Bazley's bounds for two electrons on a 3-sphere, with screened Coulomb repulsion

Two electrons on the surface of a 3-sphere in ℝ⁴ have H = −½(∇₁² + ∇₂²) + V, with V = 3/(r + r³) along the chord r, for unit radius. E is the second level of symmetry ¹P°, whose states are functions of r times z₁ + z₂.

Bounds are rounded outwards (lower ones down, upper ones up). Gaps and other percentages come from the printed numbers.

Write the state as f(r) times the free state with orbital momenta 0 and 1. On f, H = 3/2 + K + V, and means ⟨…⟩ have the weight r²(4 − r²)^(3/2) on [0, 2]. Here Krᵏ = ¼k(k + 6) rᵏ − k(k + 1) rᵏ⁻², so Kr² = −6 + 4r² and Kr⁴ = −20r² + 10r⁴. ⟨Krᵏ⟩ = 0 and ⟨r⟩ = μ = (128/35)/π ≈ 1.164105 give ⟨r²⟩ = 3/2, ⟨r³⟩ = (16/9)μ, ⟨r⁴⟩ = 3, ⟨r⁵⟩ = (128/33)μ, ⟨r⁶⟩ = 7, ⟨r⁷⟩ = (4096/429)μ, ⟨r⁸⟩ = 18, ⟨r⁹⟩ = (32768/1287)μ and ⟨r¹¹⟩ = (524288/7293)μ.

K has eigenfunctions f₀ = 1, f₁ = 1 − (2/3)r² and f₂ = 1 − (5/3)r² + (1/2)r⁴, at 0, 4 and 10, and ⟨f₁²⟩ = ⟨1 − (4/3)r² + (4/9)r⁴⟩ = 1 − 2 + 4/3 = 1/3 and ⟨f₂²⟩ = ⟨1 − (10/3)r² + (34/9)r⁴ − (5/3)r⁶ + (1/4)r⁸⟩ = 1 − 5 + 34/3 − 35/3 + 9/2 = 1/6. If P projects on the first n, Schwarz's inequality gives Bazley's V ≥ P(PV⁻¹P)⁻¹P. K plus this smaller operator is an n × n matrix with all other levels untouched, so its levels are lower bounds. V⁻¹ = (r + r³)/3 needs
⟨f₀|r + r³|f₀⟩ = ⟨r + r³⟩ = μ + (16/9)μ = (25/9)μ
⟨f₀|r + r³|f₁⟩ = ⟨r + (1/3)r³ − (2/3)r⁵⟩ = μ + (16/27)μ − (256/99)μ = −(295/297)μ
⟨f₁|r + r³|f₁⟩ = ⟨r − (1/3)r³ − (8/9)r⁵ + (4/9)r⁷⟩ = μ − (16/27)μ − (1024/297)μ + (16384/3861)μ = (4645/3861)μ
⟨f₀|r + r³|f₂⟩ = ⟨r − (2/3)r³ − (7/6)r⁵ + (1/2)r⁷⟩ = μ − (32/27)μ − (448/99)μ + (2048/429)μ = (245/3861)μ
⟨f₁|r + r³|f₂⟩ = ⟨r − (4/3)r³ − (13/18)r⁵ + (23/18)r⁷ − (1/3)r⁹⟩ = μ − (64/27)μ − (832/297)μ + (47104/3861)μ − (32768/3861)μ = −(161/351)μ
⟨f₂|r + r³|f₂⟩ = ⟨r − (7/3)r³ + (4/9)r⁵ + (19/9)r⁷ − (17/12)r⁹ + (1/4)r¹¹⟩ = (13895/21879)μ.
Normalized, V⁻¹ ≈ [[1.078, −0.6676, 0.06031], [−0.6676, 1.400, −0.7551], [0.06031, −0.7551, 1.479]], which is inverted before rounding.
For n = 2, inverting and adding K gives [[1.3164, 0.6275], [0.6275, 5.0131]], with second eigenvalue 3.16475 + √(1.84835² + 0.6275²) ≈ 5.117 < 10, so E − 3/2 ≥ 5.116.
For n = 3, inverting and adding K gives [[1.480, 0.928, 0.414], [0.928, 5.568, 0.763], [0.414, 0.763, 11.049]], with second eigenvalue 5.641 < 18, so E − 3/2 ≥ 5.640.

Rayleigh–Ritz in the same functions gives upper bounds. Here are the bounds on E − 3/2, with gaps relative to V's shift of this level, about 1.90.
n | lower | upper | gap
2 | 5.116 | 6.508 | 73%
3 | 5.640 | 5.968 | 17%
4 | 5.791 | 5.921 | 6.8%
8 | 5.880 | 5.901 | 1.1%
16 | 5.8943 | 5.8989 | 0.24%
32 | 5.8975 | 5.8986 | 0.058%
The last step divides the gap by 0.24/0.058 ≈ 4.1 ≈ 2^2.0, and 94% of the rest is the lower bound's, measured from the middle of the final enclosure. Even functions miss the cusp f′(0)/f(0) = 3/2. Inner projections and Rayleigh–Ritz on 12 powers of r, odd ones included (60 ms), give 5.89853479327 ≤ E − 3/2 ≤ 5.89853479329. Altogether 7.39853479327 ≤ E ≤ 7.39853479329.